An electron in a disc with a harmonic potential and a Neumann wall: local-energy bounds

In effective atomic units, H = −½∇² + 0.125r² acts in the 2D continuum region r < 3, with ∂ψ/∂r = 0 at r = 3. States go as e^(imφ). Bound E, the lowest level with m = −2, from both sides. Levels are counted within that sector.

Bounds, including intermediate ones, are rounded outwards (lower ones down, upper ones up). Gaps and shortfalls come from the printed numbers.

Since 0.125r² ≥ 0, and the lowest level without it is at least 0.5182, E ≥ 0.5182.

Put r = 3x and write the radial function as r² f(x). On 0 < x < 1,
  Hf = [−4x f″ − 20f′ + 81x³ f]/(72x).
The boundary condition is f′(1) = −2f(1). If f > 0 inside, E lies between the extremes of the local energy e = Hf/f (Barta). For e to stay finite, f needs f′(0) = 0.

For f = a₀ + a₁x + a₂x² that means a₁ = 0 and 2a₀ + 3a₁ + 4a₂ = 0, so f = 2 − x². Then e = (16 + 54x² − 27x⁴)/(48 − 24x²), which is least at x = 0 and greatest at x = 1, so 1/3 ≤ E ≤ 43/24.

Degree 3 allows:
  f = 4 − 7x² + 4x³,
  f′ = −14x + 12x²,
  f″ = −14 + 24x,
  72x·Hf = 336x − 336x² + 324x³ − 567x⁵ + 324x⁶,
  e = (112 − 112x + 108x² − 189x⁴ + 108x⁵)/(96 − 168x² + 96x³).
Expand both polynomials in x^j(1 − x)^(5 − j):
j | numerator | denominator | ratio
0 | 112 | 96 | 1.167
1 | 448 | 480 | 0.933
2 | 780 | 792 | 0.985
3 | 772 | 552 | 1.399
4 | 247 | 168 | 1.470
5 | 27 | 24 | 1.125
The denominators are positive, so f has no other zero and e is a weighted mean of the ratios. Rows 1 and 4, rounded outwards, prove 0.933 ≤ E ≤ 1.471. Subdivision sharpens that to 1.035 ≤ E ≤ 1.317, with e least near x = 0.25.

Degree 8 does better:
  f = 46 − 86x² + x³ + 83x⁴ + 25x⁵ − 122x⁶ + 80x⁷ − 17x⁸,
  f′ = −172x + 3x² + 332x³ + 125x⁴ − 732x⁵ + 560x⁶ − 136x⁷,
  f″ = −172 + 6x + 996x² + 500x³ − 3660x⁴ + 3360x⁵ − 952x⁶,
  72x·Hf = 4128x − 84x² − 6898x³ − 4500x⁴ + 22314x⁵ − 24559x⁶ + 13251x⁷ + 2025x⁸ − 9882x⁹ + 6480x¹⁰ − 1377x¹¹,
  e = (4128 − 84x − 6898x² − 4500x³ + 22314x⁴ − 24559x⁵ + 13251x⁶ + 2025x⁷ − 9882x⁸ + 6480x⁹ − 1377x¹⁰)/(3312 − 6192x² + 72x³ + 5976x⁴ + 1800x⁵ − 8784x⁶ + 5760x⁷ − 1224x⁸).
Expand both polynomials in x^j(1 − x)^(10 − j):
j | numerator | denominator | ratio
0 | 4128 | 3312 | 1.24638
1 | 41196 | 33120 | 1.24384
2 | 178106 | 142848 | 1.24682
3 | 432652 | 347976 | 1.24334
4 | 657494 | 528624 | 1.24378
5 | 658209 | 527040 | 1.24888
6 | 441102 | 354456 | 1.24445
7 | 200235 | 161352 | 1.24098
8 | 59911 | 48168 | 1.24379
9 | 10724 | 8640 | 1.24120
10 | 898 | 720 | 1.24722
Rows 7 and 5 prove 1.24098 ≤ E ≤ 1.24888. Subdivision sharpens that to 1.24310 ≤ E ≤ 1.24723, with e least near x = 0.83.

The next level in the sector is Δ ≈ 1.71 higher. Polynomials fitted to flatten e about a numerical solution's energy, checked exactly, give:
degree | lower | upper | gap/Δ | seconds
4 | 1.11 | 1.37 | 0.15 | 0.007
6 | 1.238 | 1.250 | 0.0070 | 0.009
8 | 1.24408 | 1.24426 | 1.1e-4 | 0.02
10 | 1.244162 | 1.244174 | 7.0e-6 | 0.02
13 | 1.244168210 | 1.244168310 | 5.8e-8 | 0.03

At E ≈ 1.244 the eigenfunction's series begins 1 − 1.87x² + 1.94x⁴, and f/46 begins 1 − 1.87x² + 0.0217x³ + 1.80x⁴ + 0.543x⁵. The printed f of degree 8 has ⟨r⟩ ≈ 2.299, against 2.299 for the eigenfunction (both uncertified). Its bounds are 0.0024 Δ apart, while its mean energy is only 6.0e-8 Δ above E (from unrounded values). The comparison bound falls short of the best upper bound by 0.42 Δ (potential's minimum).

Local-energy bounds on the same level with ∂ψ/∂r = −σψ at r = 3:
σ | lower | upper
0 | 1.2441 | 1.2442
0.3 | 1.3602 | 1.3603
3 | 1.7206 | 1.7207
∞ (ψ = 0) | 1.9095 | 1.9096